Which operators carry a lower bound: one Si–C σ bond and two Si–H σ bonds of vinylsilane with its C2–Si bond stretched to 4.80 Å

Vinylsilane (C₂H₆Si, SMILES C=C[SiH3], with its heavy atoms numbered from the left), with its C2–Si bond stretched from 1.88 to 4.80 Å. Bond lengths in Å: Si–H7, Si–H9 1.47. We keep 6 electrons in 6 localized RHF/6-31G* orbitals, and freeze the other 26. Filled in the mean field: 1 = σ(Si–H7), 2 = σ(Si–H9), 3 = σ(C2–Si). Empty: 4 = σ*(C2–Si), 5 = σ*(Si–H7), 6 = σ*(Si–H9).

Let a_p and b_p remove an up and a down electron from orbital p, and E_pq = a_p†a_q + b_p†b_q. Then H = Σ h_pq E_pq + ½ Σ (pq|rs) (E_pq E_rs − δ_qr E_ps) is defined by these rounded integrals, with h_pq = h_qp and (pq|rs) = (qp|rs) = (rs|pq). Any others are set to zero. That can drop small repulsion integrals, apart from their mean field, which we add to h. With that and the rounding, this H is only a model of the active space. Energies are in millihartree.
h11 = −2093, h22 = −2093, h33 = −1327, h44 = −1375, h55 = −1444, h66 = −1444, h12 = −73, h13 = −29, h14 = 10, h15 = −43, h16 = −72, h23 = −29, h24 = 10, h25 = −72, h26 = −43, h34 = 292, h35 = −54, h36 = −54, h45 = 21, h46 = 21, h56 = −82
(11|11) = 584, (11|22) = 273, (11|33) = 188, (11|44) = 221, (11|55) = 495, (11|66) = 296, (22|22) = 584, (22|33) = 188, (22|44) = 221, (22|55) = 296, (22|66) = 495, (33|33) = 319, (33|44) = 310, (33|55) = 195, (33|66) = 195, (44|44) = 316, (44|55) = 226, (44|66) = 226, (55|55) = 467, (55|66) = 307, (66|66) = 467
(15|15) = 116, (16|16) = 17, (25|25) = 17, (26|26) = 116, (34|34) = 161, (56|56) = 20
(11|14) = 22, (11|15) = −79, (11|25) = 36, (11|26) = 41, (11|34) = −90, (11|35) = 35, (11|45) = −15, (11|46) = 18, (11|56) = 23, (22|15) = 41, (22|16) = 36, (22|24) = 22, (22|26) = −79, (22|34) = −90, (22|36) = 35, (22|45) = 18, (22|46) = −15, (22|56) = 23, (33|14) = −16, (33|15) = 20, (33|24) = −16, (33|26) = 20, (33|34) = 70, (44|15) = 26, (44|26) = 26, (44|34) = 43, (55|14) = 16, (55|15) = −70, (55|25) = 23, (55|26) = 40, (55|34) = −92, (55|35) = 24, (66|15) = 40, (66|16) = 23, (66|24) = 16, (66|26) = −70, (66|34) = −92, (66|36) = 24
(13|15) = 15, (15|34) = −15, (23|26) = 15, (26|34) = −15

E₀ is the lowest energy of this finite-basis H for 6 electrons with total spin 0. ⟨H⟩ is linear in the moments γ_pq = ⟨E_pq⟩ and Γ(pq|rs) = ⟨E_pq E_rs⟩ − δ_qr γ_ps, the spin-free one- and two-electron reduced density matrices (RDMs). As H is real, we can take the state to be real, with γ_pq = γ_qp and Γ(pq|rs) = Γ(rs|pq) = Γ(qp|sr). Minimizing ⟨H⟩ over all values of the moments that meet a chosen set of necessary conditions is a semidefinite program, and gives a lower bound (the variational 2-RDM method, or bootstrap).

Our operators are the excitations E_pq, the triplet excitations M_pq = √6 b_p†a_q, the singlet pairs S_pq = b_q a_p + b_p a_q, the triplet pairs T_pq = √6 a_q a_p, the hole pairs S† and T†, and c_p = √2 a_p and c†. The square roots only clear fractions. Averaging a state over all directions of its spin leaves γ and Γ unchanged, so we always do so, for trial states too. Then γ and Γ determine the averages of our operators' products. Normal ordering gives
⟨E_pq†E_rs⟩ = δ_pr γ_qs + Γ(qp|rs)
⟨M_pq†M_rs⟩ = 3δ_pr γ_qs − Γ(qp|rs) − 2Γ(qs|rp)
⟨S_pq†S_rs⟩ = Γ(pr|qs) + Γ(ps|qr)
For holes, add 2δ_pq w_rs + 2δ_rs w_pq − δ_ps w_rq − δ_rq w_ps to each Γ(pq|rs), where w = δ − γ.

The N-representability conditions that we impose are:
- Sum rules, two for the number of electrons and one for the total spin: Σ γ_pp = 6, Σ_r Γ(pq|rr) = 5γ_pq and Σ_r Γ(pr|rq) = −γ_pq.
- Box bounds: 0 ≤ γ_pp ≤ 2, 0 ≤ Γ(pp|qq) ≤ 4, and any other γ is within ±1 and Γ within ±2.
- ⟨A†A⟩ ≥ 0 for each single operator A above.
- The square O†O has ⟨O†O⟩ ≥ 0 for every real combination O of the operators in a chosen basis, so that their moment matrix ⟨A†B⟩ is positive semidefinite. It has a block for each type of operator, and the constant 1 counts as type E. Complete blocks give the P (S, T), Q (S†, T†) and G (E, M) conditions.

This H is small enough to diagonalize, so we do that first. To make a trial state, we take the main kets of the exact lowest state, and optimize and round their amplitudes. This trial state, which we don't normalize, gives an upper bound. In its kets, pq creates the singlet pair a_p†b_q† + a_q†b_p†, and pp creates a_p†b_p†.
ψ = 200|11 22 33⟩ − 128|11 22 44⟩ − 18|11 33 66⟩ − 18|22 33 55⟩ + 12|11 44 66⟩ + 12|22 44 55⟩ − 11|11 22 34⟩ − 8|11 23 44⟩ − 8|13 22 44⟩ + 5|11 22 45⟩ + 5|11 22 46⟩ + 3|11 36 44⟩ + 3|22 35 44⟩ − 2|11 24 33⟩ − 2|11 33 55⟩ − 2|14 22 33⟩ − 2|22 33 66⟩ + 2|33 55 66⟩ + |11 22 35⟩ + |11 22 36⟩ − |11 24 36⟩ + |11 26 44⟩ + |11 33 46⟩ + |11 34 66⟩ − |12 33 55⟩ − |12 33 66⟩ − |14 22 35⟩ + |15 22 44⟩ + |22 33 45⟩ + |22 34 55⟩ − |44 55 66⟩
Its energy is U ≈ −7068.016, and its correlation energy, counted from its first ket, is 125. The orbitals hold 1.98, 1.98, 1.41, 0.59, 0.02 and 0.02 electrons. By the gap we mean U minus the lower bound, and by a gain or loss a rise or fall of the lower bound. We also use E₀ to judge our progress and decide when to stop.

We start with all 157 operators in the basis. The bound is then −7070.923, and the gap is 2.907. Adding the T1 and T2 conditions as well, ⟨O†O + OO†⟩ ≥ 0 for every cubic O, would leave 0.521. The question is which of our operators the bound needs, if we let the gap grow to a limit of about 12.4. Choices are made before rounding, and ties or very near ties are broken arbitrarily. Gains, losses and computed bounds follow from the rounded gaps, so a very small gain or loss shows as zero. Moments, matrix entries, weights and other diagnostics are each rounded from unrounded values, so they can disagree in the last digits, or show as zero when small. Numbers are computed in floating point unless they are called proved. Proved bounds are rounded outwards, and the windows between them come from the printed numbers, as do percentages. By the minimizer we mean the optimal moments, taken near their analytic centre if they aren't unique.

Leaving aside the smallest blocks:
block | operators | gap without it | gap with no other block
E | 37 | 30.7 | 44.4
M | 36 | 5.05 | 1032
S | 21 | 3.69 | 2193
S† | 21 | 4.09 | 1960
T | 15 | 2.942 | 6549
T† | 15 | 2.941 | 6391

The dual solution is a certificate: it writes ⟨H⟩ as the bound plus nonnegative terms, such as weighted squares. A term's slack is its value in ψ, so the slacks add up to the gap and show where the bound, or ψ, falls short. In a tight certificate, an operator's square can therefore have a large weight only if the operator nearly annihilates ψ. A certificate's split into squares isn't unique, so squares that we quote in different places can come from different splits.

These are some of the certificate's main squares:
weight | operator | slack
237 | E22 + 0.98 E66 + 0.49 E44 − 2.94 + … | 0.24
122 | E33 + 0.93 E44 + 0.55 E34 − 1.94 + … | 0.12
37 | E34 + 0.62 E43 + 0.17 E35 + 0.16 E36 + … | 0.14
34 | S34† + 0.5 S33† + 0.26 S44† + 0.09 S14† + … | 0.01
11 | M34 − 0.85 M44 − 0.64 M43 − 0.48 M33 + … | 0.09
The sum E22 + E66 counts the electrons in σ(Si–H9) and σ*(Si–H9) together, and that number fluctuates much less than its parts: its variance is 0.0042 in ψ, against 0.037 for E22 alone.
The sum E33 + E44 counts the electrons in σ(C2–Si) and σ*(C2–Si) together, and that number fluctuates much less than its parts: its variance is 0.0072 in ψ, against 0.82 for E33 alone.
To see why E34 and E43 go together, note that E34|11 22 44⟩ = E43|11 22 33⟩. These kets have amplitudes −128 and 200 in ψ, so they cancel in E34 + 0.64 E43. Its square averages to 0.019 in ψ, against 0.59 for E34 alone.

We first remove the whole of blocks T, T†, c and c†, which leaves a gap of 3.01. We then try removing each operator in turn, and drop E55, M52, M55, M61, S12, S13, S16, S23, S25, S33, S34, S16† and S25†, which add little. That leaves a gap of 3.07. From here we remove one operator at a time. Removing an operator is like adding an infinite ε to its diagonal entry in the moment matrix. As ε grows, the bound falls at the rate Z, the operator's diagonal entry in the certificate's Gram matrix. But Z shrinks as other operators take over, at first over the range r = −Z/(dZ/dε). So Zr is a rough guide to the loss. It is usually too low, and far too low if the others can't take over fully. One extra solve gives Z and r for every operator, from the interior-point solver's Hessian on the central path at a barrier weight of gap/200. The first time, we try every removal by solving again. After that we try the four with the least Zr, five at random, and those that lost least when last tried. We take the one that loses least, and the tables show it with a random sample of the others that we tried.

Next we remove these, with the gap after each: M53 → 3.10; M63 → 3.11; S44 → 3.14; S14 → 3.17; S24 → 3.19; S56 → 3.19; S45 → 3.22; S36 → 3.26.

With 94 operators left, the gap is 3.26. We try 14 removals, and show 5.
operator | Z | r | Zr | loss
E11 | 2.9 | 0.023 | 0.067 | 0.12
E16 | 15 | 0.0074 | 0.11 | 0.23
S35 | 2.6 | 0.016 | 0.042 | 0.05
S46 | 1.1 | 0.020 | 0.022 | 0.04
S12† | 3.9 | 0.0061 | 0.024 | 0.05
We remove S46, which takes a singlet pair from σ*(C2–Si) and σ*(Si–H9).
The new minimizer has Γ(45|65) = −0.0049 (0.000 in ψ; coefficient 0 in ⟨H⟩), Γ(15|15) = −0.194 (−0.179 in ψ; coefficient 116 in ⟨H⟩, counting every term with this moment), Γ(11|11) = 1.97, Γ(14|16) = 0.001, Γ(44|66) = 0.022, Γ(46|64) = −0.009 and Γ(55|55) = 0.0204. For O = S55 + 0.6 S46 + 0.1 S11,
⟨O†O⟩ = 2Γ(55|55) + 0.36[Γ(44|66) + Γ(46|64)] + 0.02Γ(11|11) + 2.4Γ(45|65) + 0.4Γ(15|15) + 0.24Γ(14|16) = 0.0408 + 0.0047 + 0.0394 − 0.0118 − 0.0776 + 0.0002 = −0.0043, against 0.0034 in ψ.

With 93 operators left, the gap is 3.30. We try 11 removals, and show 6.
operator | Z | r | Zr | loss
E36 | 8.9 | 0.018 | 0.16 | 0.32
E52 | 0.026 | 1.3 | 0.034 | 0.04
M36 | 0.83 | 0.039 | 0.032 | 0.05
M54 | 0.17 | 1.1 | 0.19 | 0.30
M65 | 2.0 | 0.020 | 0.040 | 0.04
S56† | 0.024 | 1.7 | 0.041 | 0.04
We remove M65, which moves an electron from σ*(Si–H7) to σ*(Si–H9) and flips its spin.
The new minimizer has Γ(66|66) = 0.020 (0.017 in ψ) and Γ(55|66) = 0.016 (0.000 in ψ). For A = M66, B = M56, C = M65 and D = M64,
⟨A†A⟩ = 3γ66 − 3Γ(66|66) = 0.00531
⟨A†B⟩ = −3Γ(56|66) = −0.0034, ⟨B†B⟩ = 3γ66 − 2Γ(55|66) − Γ(56|65) = 0.0426
⟨A†C⟩ = 3γ56 − 3Γ(56|66) = 0.0024, ⟨B†C⟩ = −3Γ(56|56) = −0.0291, ⟨C†C⟩ = 3γ55 − 2Γ(55|66) − Γ(56|65) = 0.0429
⟨A†D⟩ = 3γ46 − 3Γ(46|66) = −0.0887, ⟨B†D⟩ = −3Γ(46|56) = 0.013, ⟨C†D⟩ = 3γ45 − 2Γ(45|66) − Γ(46|65) = −0.114, ⟨D†D⟩ = 3γ44 − 2Γ(44|66) − Γ(46|64) = 1.76
So O = A + 0.3B + 0.3C + 0.07D has ⟨O†O⟩ = −0.00087, against 0.010 in ψ.

Next we remove S35, which leaves a gap of 3.38.

With 91 operators left, the gap is 3.38. We try 11 removals, and show 7.
operator | Z | r | Zr | loss
E34 | 77 | 0.031 | 2.4 | 11.03
E42 | 0.12 | 0.80 | 0.10 | 0.15
E61 | 0.029 | 1.3 | 0.038 | 0.05
M35 | 0.88 | 0.039 | 0.034 | 0.06
S12† | 3.6 | 0.0065 | 0.023 | 0.06
S23† | 4.5 | 0.013 | 0.059 | 0.07
S56† | 0.024 | 1.8 | 0.043 | 0.05
We remove S56†, which puts a singlet pair into σ*(Si–H7) and σ*(Si–H9).

Next we remove these, with the gap after each: S15 → 3.47; S26 → 3.51; M56 → 3.56; M41 → 3.61.

With 86 operators left, the gap is 3.61. We try 10 removals, and show 7.
operator | Z | r | Zr | loss
E35 | 12 | 0.023 | 0.28 | 0.62
M23 | 1.4 | 0.039 | 0.055 | 0.11
M36 | 0.93 | 0.039 | 0.036 | 0.07
M42 | 0.020 | 2.3 | 0.046 | 0.07
S12† | 3.9 | 0.0060 | 0.023 | 0.10
S15† | 22 | 0.0022 | 0.048 | 0.06
S23† | 4.1 | 0.016 | 0.066 | 0.11
We remove S15†, which puts a singlet pair into σ(Si–H7) and σ*(Si–H7). That makes the constant matter more: its loss rises from 9.11 to 12.40.
The new minimizer has γ26 = −0.009 (−0.005 in ψ; coefficient −86 in ⟨H⟩) and Γ(22|22) = 1.970 (1.978 in ψ). For A = S15†, B = S22†, C = S26† and D = S66†,
⟨A†A⟩ = 2 − γ11 − γ55 + Γ(11|55) + Γ(15|51) = 0.0047
⟨A†B⟩ = 2Γ(12|52) = −0.0045, ⟨B†B⟩ = 4 − 4γ22 + 2Γ(22|22) = 0.0452
⟨A†C⟩ = Γ(12|56) + Γ(16|52) = 0.0033, ⟨B†C⟩ = −2γ26 + 2Γ(22|26) = 0.0013, ⟨C†C⟩ = 2 − γ22 − γ66 + Γ(22|66) + Γ(26|62) = 0.0048
⟨A†D⟩ = 2Γ(16|56) = −0.004, ⟨B†D⟩ = 2Γ(26|26) = −0.391, ⟨C†D⟩ = −2γ26 + 2Γ(26|66) = 0.022, ⟨D†D⟩ = 4 − 4γ66 + 2Γ(66|66) = 3.95
So O = A + 0.9B − 0.9C + 0.1D has ⟨O†O⟩ = −0.0066, against 0.0047 in ψ.

Next we remove S26†, which leaves a gap of 3.72.

With 84 operators left, the gap is 3.72. We try 16 removals, and show 8.
operator | Z | r | Zr | loss
E11 | 3.0 | 0.028 | 0.084 | 0.13
E52 | 0.046 | 1.7 | 0.078 | 0.15
M12 | 2.4 | 0.039 | 0.094 | 0.12
M42 | 0.019 | 2.3 | 0.044 | 0.05
M45 | 1.9 | 0.041 | 0.078 | 0.13
M46 | 2.0 | 0.041 | 0.082 | 0.15
S12† | 3.3 | 0.0066 | 0.022 | 0.11
S45† | 0.12 | 1.0 | 0.12 | 0.17
We remove M42, which moves an electron from σ(Si–H9) to σ*(C2–Si) and flips its spin.
The new minimizer has this moment matrix. For A = M22, B = M12, C = M32 and D = M42,
⟨A†A⟩ = 3γ22 − 3Γ(22|22) = 0.01110
⟨A†B⟩ = −3Γ(12|22) = 0.0034, ⟨B†B⟩ = 3γ22 − 2Γ(11|22) − Γ(12|21) = 0.059
⟨A†C⟩ = −3Γ(22|23) = −0.1233, ⟨B†C⟩ = −Γ(12|23) − 2Γ(13|22) = −0.123, ⟨C†C⟩ = 3γ22 − 2Γ(22|33) − Γ(23|32) = 1.731
⟨A†D⟩ = −3Γ(22|24) = 0.0801, ⟨B†D⟩ = −Γ(12|24) − 2Γ(14|22) = 0.085, ⟨C†D⟩ = −2Γ(22|34) − Γ(23|42) = 0.09, ⟨D†D⟩ = 3γ22 − 2Γ(22|44) − Γ(24|42) = 4.17
So O = A + 0.15B + 0.08C − 0.02D has ⟨O†O⟩ = −0.00049, against 0.0014 in ψ.

Next we remove these, with the gap after each: M35 → 3.86; M36 → 3.93; S12† → 4.00.

With 80 operators left, the gap is 4.00. We try 12 removals, and show 6.
operator | Z | r | Zr | loss
E31 | 1.5 | 0.34 | 0.51 | 0.79
E36 | 14 | 0.025 | 0.35 | 5.22
E53 | 0.061 | 1.0 | 0.061 | 0.09
M14 | 4.2 | 0.054 | 0.23 | 0.34
M25 | 5.1 | 0.028 | 0.14 | 0.56
S13† | 2.9 | 0.017 | 0.049 | 0.07
We remove S13†, which puts a singlet pair into σ(Si–H7) and σ(C2–Si).
The new minimizer has γ44 = 0.601 (0.591 in ψ) and γ14 = −0.025 (−0.017 in ψ; coefficient 20 in ⟨H⟩). For A = S34†, B = S13†, C = S35† and D = S44†,
⟨A†A⟩ = 2 − γ33 − γ44 + Γ(33|44) + Γ(34|43) = 0.0129
⟨A†B⟩ = −γ14 + Γ(13|34) + Γ(14|33) = 0.0147, ⟨B†B⟩ = 2 − γ11 − γ33 + Γ(11|33) + Γ(13|31) = 0.0177
⟨A†C⟩ = −γ45 + Γ(33|45) + Γ(34|53) = 0.027, ⟨B†C⟩ = −γ15 + Γ(13|35) + Γ(15|33) = 0.007, ⟨C†C⟩ = 2 − γ33 − γ55 + Γ(33|55) + Γ(35|53) = 0.58
⟨A†D⟩ = −2γ34 + 2Γ(34|44) = 0.152, ⟨B†D⟩ = 2Γ(14|34) = 0.118, ⟨C†D⟩ = 2Γ(34|54) = −0.01, ⟨D†D⟩ = 4 − 4γ44 + 2Γ(44|44) = 2.78
So O = A − 0.6B − 0.04C − 0.03D has ⟨O†O⟩ = −0.0017, against 0.0028 in ψ.

Next we remove these, with the gap after each: E53 → 4.14; S23† → 4.20; E63 → 4.25.

With 76 operators left, the gap is 4.25. We try 14 removals, and show 8.
operator | Z | r | Zr | loss
E11 | 3.0 | 0.028 | 0.084 | 0.15
E13 | 3.7 | 0.015 | 0.056 | 0.71
E32 | 1.4 | 0.36 | 0.50 | 0.80
E41 | 0.13 | 0.79 | 0.10 | 0.13
E66 | 313 | 0.030 | 9.4 | 82.0
M34 | 4.2 | 0.038 | 0.16 | 0.27
M45 | 2.2 | 0.051 | 0.11 | 0.21
S14† | 4.3 | 0.019 | 0.082 | 0.11
We remove S14†, which puts a singlet pair into σ(Si–H7) and σ*(C2–Si).
The new minimizer has Γ(22|22) = 1.968 (1.978 in ψ) and Γ(12|42) = 0.004 (0.000 in ψ; coefficient 0 in ⟨H⟩). For A = S22†, B = S14†, C = S36† and D = S66†,
⟨A†A⟩ = 4 − 4γ22 + 2Γ(22|22) = 0.0473
⟨A†B⟩ = 2Γ(12|42) = 0.0071, ⟨B†B⟩ = 2 − γ11 − γ44 + Γ(11|44) + Γ(14|41) = 0.011
⟨A†C⟩ = 2Γ(23|26) = −0.041, ⟨B†C⟩ = Γ(13|46) + Γ(16|43) = 0.008, ⟨C†C⟩ = 2 − γ33 − γ66 + Γ(33|66) + Γ(36|63) = 0.58
⟨A†D⟩ = 2Γ(26|26) = −0.396, ⟨B†D⟩ = 2Γ(16|46) = 0.048, ⟨C†D⟩ = −2γ36 + 2Γ(36|66) = −0.02, ⟨D†D⟩ = 4 − 4γ66 + 2Γ(66|66) = 3.95
So O = A − 0.8B + 0.1C + 0.1D has ⟨O†O⟩ = −0.0085, against 0.011 in ψ.

Next we remove E41, which leaves a gap of 4.51.

With 74 operators left, the gap is 4.51. We try 12 removals, and show 8.
operator | Z | r | Zr | loss
E11 | 3.3 | 0.030 | 0.10 | 0.21
E12 | 13 | 0.018 | 0.23 | 0.45
E13 | 4.6 | 0.017 | 0.078 | 0.99
E35 | 14 | 0.029 | 0.41 | 16.67
E42 | 0.13 | 0.87 | 0.11 | 0.17
E61 | 0.053 | 1.7 | 0.090 | 0.16
M54 | 0.13 | 1.2 | 0.16 | 0.23
S66† | 0.70 | 0.86 | 0.60 | 0.91
We remove E61, which moves an electron from σ(Si–H7) to σ*(Si–H9).
The new minimizer has Γ(15|15) = −0.199 (−0.179 in ψ; coefficient 116 in ⟨H⟩) and Γ(15|16) = −0.06 (0.00 in ψ; coefficient 0 in ⟨H⟩). For A = E15, B = E51, C = E31 and D = E61,
⟨A†A⟩ = γ55 + Γ(15|51) = 0.02224
⟨A†B⟩ = Γ(15|15) = −0.1990, ⟨B†B⟩ = γ11 + Γ(15|51) = 1.969
⟨A†C⟩ = Γ(13|15) = −0.0216, ⟨B†C⟩ = Γ(13|51) = −0.012, ⟨C†C⟩ = γ11 + Γ(13|31) = 0.59
⟨A†D⟩ = Γ(15|16) = −0.0607, ⟨B†D⟩ = Γ(15|61) = 0.002, ⟨C†D⟩ = Γ(13|61) = −0.01, ⟨D†D⟩ = γ11 + Γ(16|61) = 1.95
So O = A + 0.1B + 0.04C + 0.03D has ⟨O†O⟩ = −0.00065, against 0.0024 in ψ.

Next we remove these, with the gap after each: E52 → 4.81; E42 → 4.96; S24† → 5.15; M54 → 5.37; M45 → 5.53.

With 68 operators left, the gap is 5.53. We try 11 removals, and show 8.
operator | Z | r | Zr | loss
E11 | 3.4 | 0.029 | 0.10 | 0.20
E13 | 7.3 | 0.016 | 0.12 | 1.46
E16 | 18 | 0.0091 | 0.16 | 0.46
E36 | 19 | 0.043 | 0.82 | 17.31
M46 | 3.0 | 0.051 | 0.15 | 0.39
M64 | 0.15 | 1.4 | 0.21 | 0.30
S46† | 0.13 | 1.1 | 0.14 | 0.22
S66† | 0.70 | 1.0 | 0.70 | 1.05
We remove E11, which counts the electrons in σ(Si–H7).
The new minimizer has Γ(22|45) = −0.10 (−0.05 in ψ; coefficient 36 in ⟨H⟩) and Γ(11|46) = −0.09 (−0.05 in ψ; coefficient 36 in ⟨H⟩). For A = E46, B = E45, C = E11 and D = E22,
⟨A†A⟩ = γ66 + Γ(46|64) = 0.0117
⟨A†B⟩ = γ56 + Γ(45|64) = 0.0003, ⟨B†B⟩ = γ55 + Γ(45|54) = 0.0134
⟨A†C⟩ = Γ(11|46) = −0.0916, ⟨B†C⟩ = Γ(11|45) = −0.0796, ⟨C†C⟩ = γ11 + Γ(11|11) = 3.9291
⟨A†D⟩ = Γ(22|46) = −0.0690, ⟨B†D⟩ = Γ(22|45) = −0.1020, ⟨C†D⟩ = Γ(11|22) = 3.8966, ⟨D†D⟩ = γ22 + Γ(22|22) = 3.9336
So O = A − 0.9B + 0.6C − 0.6D has ⟨O†O⟩ = −0.0043, against 0.043 in ψ.

Next we remove S46†, which leaves a gap of 5.95.

With 66 operators left, the gap is 5.95. We try 12 removals, and show 5.
operator | Z | r | Zr | loss
E16 | 21 | 0.010 | 0.21 | 0.44
E36 | 18 | 0.036 | 0.65 | 17.83
M22 | 68 | 0.042 | 2.9 | 1.68
M64 | 0.22 | 1.8 | 0.40 | 0.58
S36† | 0.58 | 0.38 | 0.22 | 0.32
We remove S36†, which puts a singlet pair into σ(C2–Si) and σ*(Si–H9).

Next we remove these, with the gap after each: M21 → 6.65; M12 → 7.02; M43 → 7.39.

With 62 operators left, the gap is 7.39. We try 9 removals, and show 8.
operator | Z | r | Zr | loss
M16 | 7.7 | 0.053 | 0.41 | 3.48
M22 | 50 | 0.044 | 2.2 | 1.81
M23 | 2.8 | 0.066 | 0.18 | 0.43
M31 | 0.24 | 1.1 | 0.26 | 0.44
M34 | 0.088 | 0.72 | 0.063 | 0.08
M44 | 22 | 0.043 | 0.95 | 1.82
S22 | 0.51 | 0.75 | 0.38 | 1.12
S35† | 0.58 | 0.41 | 0.24 | 0.32
We remove M34, which moves an electron from σ*(C2–Si) to σ(C2–Si) and flips its spin.

Next we remove these, with the gap after each: S35† → 7.82; M31 → 8.28; M23 → 8.74; M32 → 9.21; S45† → 9.73.

With 56 operators left, the gap is 9.73. We try 14 removals, and show 7.
operator | Z | r | Zr | loss
E14 | 28 | 0.10 | 2.8 | 24.7
E24 | 19 | 0.10 | 1.9 | 7.34
E25 | 42 | 0.061 | 2.6 | 22.0
E54 | 1.7 | 0.41 | 0.70 | 1.64
E64 | 1.0 | 0.30 | 0.30 | 0.65
M64 | 0.28 | 1.6 | 0.45 | 0.61
S55 | 17 | 0.020 | 0.34 | 1.09
We remove M64, which moves an electron from σ*(C2–Si) to σ*(Si–H9) and flips its spin.

Next we remove these, with the gap after each: S66† → 10.96; S22† → 11.52; S55† → 11.77; S11† → 12.04.

Every removal that we try now would take the gap past our limit, so we stop. A check of all the removals shows that the cheapest, of S34†, would raise it to 12.69. We end with these 51 operators, for which the bound is −7080.06 and the gap is 12.04:
Block E: all but E11, E41, E42, E52, E53, E55, E61 and E63
Block M: M11, M13, M14, M15, M16, M22, M24, M25, M26, M33, M44, M46, M51, M62, M66
Block S: S11, S22, S55, S66
Block S†: S33†, S34†, S44†

Losses don't add. Two operators that can stand in for each other lose more together than the sum, and two that need each other lose less. We try a random 40 of the 819 pairs that share an orbital or a block. These are the three that lose most relative to the sum, the two that lose least, and three more at random:
A | B | without A | without B | without both
1 | E31 | 569 | 7.52 | 580
1 | E66 | 569 | 393 | 646
E16 | E21 | 13.29 | 8.48 | 133.4
E16 | M16 | 13.29 | 4.75 | 380
E25 | E51 | 32.7 | 8.54 | 60.7
E44 | E56 | 371 | 2.57 | 437
E54 | M25 | 1.71 | 8.23 | 55.9
M22 | M24 | 2.70 | 2.67 | 4.83

The sum-of-squares certificate for the conditions that we chose, rounded to rational numbers and verified in exact arithmetic, proves E₀ ≥ −7080.06. These are some of its main squares:
weight | operator | slack
384 | E22 + 0.9 E66 + 0.48 E33 − 2.95 + … | 0.8
239 | E26 + 0.11 E62 + 0.06 E32 − 0.08 + … | 0.6
236 | E15 + 0.11 E51 + 0.07 E31 − 0.08 + … | 0.7
186 | E33 + 0.94 E44 + 0.44 E34 − 1.96 + … | 0.7
63 | E34 + 0.62 E43 + 0.25 E14 + 0.19 E24 + … | 0.7
11 | S33† + 0.75 S34† + 0.62 S44† | 0.1
The sum E22 + E66 counts the electrons in σ(Si–H9) and σ*(Si–H9) together, and that number fluctuates much less than its parts: its variance is 0.0042 in ψ, against 0.034 for E66 alone.

With the trial state, we have proved −7080.06 ≤ E₀ ≤ −7068.01, a window of 12.05, or 10% of ψ's correlation energy. Our earlier diagonalization gave E₀ ≈ −7068.52, so the lower bound is off by 11.54 and the upper by 0.51.